Weighted clusters for the spin-1/2 Heisenberg model in a field on a modulated simple cubic lattice, J = (0.4, 1, 0.5, 0.5), h = 1.2

Spins 1/2 sit on an infinite simple cubic lattice with a periodic pattern of couplings. Its 3D cell has four sites (A, B, C, D), and B(1,0,0) is B shifted by (1,0,0) cells. Each cell's twelve bonds form four symmetry classes:
class 1, J₁ = 0.4: A–B, A–B(1,0,0), A–B(0,0,−1), A–B(1,0,−1) (making sheets)
class 2, J₂ = 1: A–C, A–C(0,−1,0) (making chains)
class 3, J₃ = 0.5: C–D, C–D(1,0,0), C–D(0,0,−1), C–D(1,0,−1) (making sheets)
class 4, J₄ = 0.5: B–D, B–D(0,−1,0) (making chains)
H = Σ J Sᵢ·Sⱼ − h Σ Sᶻᵢ counts each bond once, with h = 1.2 and ħ = 1. Bound the ground-state energy per site, e.

Bounds are rounded outwards (lower ones down, upper ones up), and the levels in the term-by-term sum down. Unless stated otherwise, gaps and percentages come from the printed numbers.

Let c₁, c₂, c₃, c₄ be the means of ⟨S·S⟩ over each class and m(A), m(B), m(C), m(D) those of ⟨Sᶻ⟩ over each letter's sites. Then e = 0.4 c₁ + 0.5 c₂ + 0.5 c₃ + 0.25 c₄ − 0.3 m(A) − 0.3 m(B) − 0.3 m(C) − 0.3 m(D). Let each bond take the field (1/3)|J| from an A site, (6/13)|J| from a B site, 0.3 |J| from a C site and 0.4 |J| from a D site. One bond splits by its total Sᶻ, with levels −0.1 ± √(0.2² + (1/39)²), −23/390, 101/390 in class 1; −0.25 ± √(0.5² + (1/60)²), −1/15, 17/30 in class 2; −0.125 ± √0.063125, −0.05, 0.3 in class 3; −0.125 ± √(0.25² + (1/65)²), −47/520, 177/520 in class 4. Term by term, e ≥ −0.3017 − (1/2) × 0.7503 − 0.3763 − (1/2) × 0.3755 = −1.2409.

Any state bounds e from above. These repeat a unit along the given cell vectors, perhaps with commuting or disjoint gates on top, so that interval arithmetic can evaluate them on the infinite lattice.
optimized unit | repeated by | e ≤
four unentangled spins | (1,0,0) (0,1,0) (0,0,1) | −0.5270
four spins with 12 commuting gates exp(−iθSᶻSᶻ), one a bond, in local axes | (1,0,0) (0,1,0) (0,0,1) | −0.5916
one 16-site cluster | (1,0,1) (1,0,−1) (0,2,0) | −0.5743
one 16-site cluster joined by four 4-site gates | (1,1,−1) (1,0,1) (1,−1,−1) | −0.5921

For Anderson's cluster bound, spread one cell's total couplings, 1.6 for c₁, 2 for c₂, 2 for c₃, 1 for c₄, −1.2 for m(A), −1.2 for m(B), −1.2 for m(C) and −1.2 for m(D), over the matching terms in a cluster, to make an operator W. Averaged over its symmetry copies, ⟨W⟩ = 4e in the ground state, so e ≥ λ/4 for its lowest eigenvalue λ. The weights can be tuned, and other terms added with weights that cancel over equivalent places, since neither changes that average. These are six of 50 clusters tried with tuned weights, each the best trade-off of bound and simplicity in its size range, except V, picked as a weaker contrast:
I, a square with two of its 16 neighbours: A, B, D, C, B(1,0,−1), D(1,0,−1)
II, a square with four of its 16 neighbours: A, B, D, C, A(0,1,0), B(0,1,0), B(1,0,−1), D(1,0,−1)
III, A with five of its six neighbours and four further sites: A, B, B(1,0,0), B(0,0,−1), C, C(0,−1,0), D(1,0,0), D(0,0,−1), D(1,−1,0), D(0,−1,−1)
IV, C with its six neighbours and five further sites: C, A, A(0,1,0), C(0,−1,0), D, D(1,0,0), D(0,0,−1), D(1,0,−1), B, B(1,0,0), B(0,0,−1), B(1,0,−1)
V, a class-4 bond with its ten neighbours: B, D, B(0,1,0), D(0,−1,0), A, A(−1,0,0), A(0,0,1), A(−1,0,1), C, C(−1,0,0), C(0,0,1), C(−1,0,1)
VI, a class-2 bond with its ten neighbours and two further sites: A, C, A(0,1,0), C(0,−1,0), A(0,−1,0), C(0,1,0), B, B(1,0,0), B(0,0,−1), B(1,0,−1), D, D(1,0,0), D(0,0,−1), D(1,0,−1)

The table has certified lower bounds on e, with the number of free weights in brackets. The gap is from a row's best bound to the best trial state's energy, relative to that energy's magnitude, 0.5921.
cluster | sites | bonds by class | equal weights | tuned weights | added pair terms | added three-site terms | gap | seconds
I | 6 | 2+1+2+2 | −0.7501 | none free | none free | none free | 27% | 0.1
II | 8 | 3+2+2+3 | −0.7154 | −0.7054 (10) | −0.6983 (40) | −0.6976 (167) | 18% | 2
III | 10 | 3+2+4+4 | −0.6951 | −0.6853 (2) | −0.6849 (6) | −0.6846 (15) | 16% | 1
IV | 12 | 4+3+4+4 | −0.7258 | −0.6479 (4) | −0.6431 (12) | −0.6425 (36) | 8.5% | 5
V | 12 | 4+4+4+3 | −0.7716 | −0.7103 (4) | −0.7013 (12) | −0.7006 (36) | 18% | 6
VI | 14 | 4+5+4+4 | −0.7108 | −0.6454 (8) | −0.6403 (32) | not run | 8.1% | 15
On VI, tuned weights close 55% of the gap from −0.7108 and added pair terms 4.3%. The 10 sites of III beat the 12 of V by 0.016.

Number the sites of IV from 1 to 12. Each row's terms share its weight evenly.
for | terms | equal weight | mean in a ground state of that W | tuned weight
c₁ | 2–9, 2–10, 2–11, 2–12 | 1.6 | −0.314 | 1.6
c₂ | 1–2 | 2/3 | −0.248 | 1.04
c₂ | 1–3 | 2/3 | −0.255 | 0.53
c₂ | 2–4 | 2/3 | −0.278 | 0.43
c₃ | 1–5, 1–6, 1–7, 1–8 | 2 | −0.328 | 2
c₄ | 5–9, 6–10, 7–11, 8–12 | 1 | −0.124 | 1
m(A) | 2 | −0.6 | −0.081 | −1.11
m(A) | 3 | −0.6 | 0.435 | −0.09
m(B) | 9, 10, 11, 12 | −1.2 | 0.295 | −1.2
m(C) | 1 | −0.6 | −0.102 | −1.12
m(C) | 4 | −0.6 | 0.417 | −0.08
m(D) | 5, 6, 7, 8 | −1.2 | 0.288 | −1.2
Equal weights let m(C) be −0.102 on site 1 but 0.417 on the equivalent site 4. Tuning gives these two terms the weights −1.1 and −0.080, and both means become 0.067 in a mixture of the tuned W's lowest states. For total Sᶻ = 0, 1, 2, 3, 4, W's lowest levels are −2.5032, −2.5814, −2.5913, −2.5386, −2.4041, and no other sector goes below the least of them. With these rounded weights, interval Cholesky factorization proves W ≥ −2.5914, so e ≥ −0.6479.

That optimum still tells apart operators that the lattice makes equivalent. Added terms equalize the sets (a), (b) and (c) in turn, each the best of up to four tried, using three of the eight further free weights.
set | added terms | mean just before its turn | weight
(a) | Sᶻ₁Sᶻ₉, Sᶻ₁Sᶻ₁₀, Sᶻ₁Sᶻ₁₁, Sᶻ₁Sᶻ₁₂ | 0.032 | 0.31
(a) | Sᶻ₄Sᶻ₉, Sᶻ₄Sᶻ₁₀, Sᶻ₄Sᶻ₁₁, Sᶻ₄Sᶻ₁₂ | 0.001 | −0.31
(b) | Sᶻ₂Sᶻ₅, Sᶻ₂Sᶻ₆, Sᶻ₂Sᶻ₇, Sᶻ₂Sᶻ₈ | 0.040 | 0.55
(b) | Sᶻ₃Sᶻ₅, Sᶻ₃Sᶻ₆, Sᶻ₃Sᶻ₇, Sᶻ₃Sᶻ₈ | 0.013 | −0.55
(c) | SˣSˣ + SʸSʸ on 1–9, 1–10, 1–11, 1–12 | 0.193 | −0.21
(c) | SˣSˣ + SʸSʸ on 4–9, 4–10, 4–11, 4–12 | 0.197 | 0.21
The twelve earlier weights are now 1.6, 1.01, 0.54, 0.45, 2, 1, −1.15, −0.05, −1.2, −1.14, −0.06, −1.2. With this rounding, W ≥ −2.5736, so e ≥ −0.6434, a gain of 0.0045. With unrounded weights, the three steps bring 57%, 40% and 3% of the gain. The table's −0.6431 comes from a separate certificate, with all twelve free weights tuned to seven decimals.

The best lower bound is the table's entry for VI with added pair terms, whose certificate isn't printed. So −0.6403 ≤ e ≤ −0.5921, which is 0.0651 to 0.1133 below the unentangled state's −0.5270. Diagonalizing 16 sites with periods (1,1,0) (1,−1,0) (0,0,2) gives an uncertified −0.6188.
uncertified mean | optimum of cluster VI | best trial state | difference × coefficient in e
c₁ | −0.2419 | −0.1827 | 0.0237
c₂ | −0.3221 | −0.3377 | −0.0078
c₃ | −0.2699 | −0.2146 | 0.0277
c₄ | −0.3221 | −0.1827 | 0.0349
m(A) | 0.1247 | 0.1247 | 0.0000
m(B) | 0.1849 | 0.2417 | −0.0170
m(C) | 0.0710 | 0.0724 | −0.0004
m(D) | 0.1761 | 0.2186 | −0.0128
The last column adds up to 0.0483, which differs from cluster VI's gap of 0.0482 owing to rounding.

Retuning cluster IV, without added terms, at other values of h gives these bounds, beside some of its uncertified means:
h | e ≥ | m(A) | m(B) | m(C) | m(D)
0.45 | −0.5856 | 0.05 | 0.01 | 0.02 | 0.03
0.7 | −0.5981 | 0.08 | 0.09 | 0.04 | 0.10
0.95 | −0.6180 | 0.10 | 0.08 | 0.06 | 0.09
1.45 | −0.6862 | 0.15 | 0.23 | 0.08 | 0.22
1.7 | −0.7380 | 0.18 | 0.31 | 0.09 | 0.30
2.2 | −0.8662 | 0.25 | 0.42 | 0.13 | 0.39
Used as a trial state at another h, the original ground state has energy e + (−0.25 m(A) − 0.25 m(B) − 0.25 m(C) − 0.25 m(D))(h − 1.2), which can't be below that row's bound. Since e ≤ −0.5921, h = 2.2 gives 0.25 m(A) + 0.25 m(B) + 0.25 m(C) + 0.25 m(D) ≤ (−0.8662 + 0.5921)/(−1) ≤ 0.275 and h = 0.45 gives 0.25 m(A) + 0.25 m(B) + 0.25 m(C) + 0.25 m(D) ≥ (−0.5856 + 0.5921)/0.75 ≥ 0.008.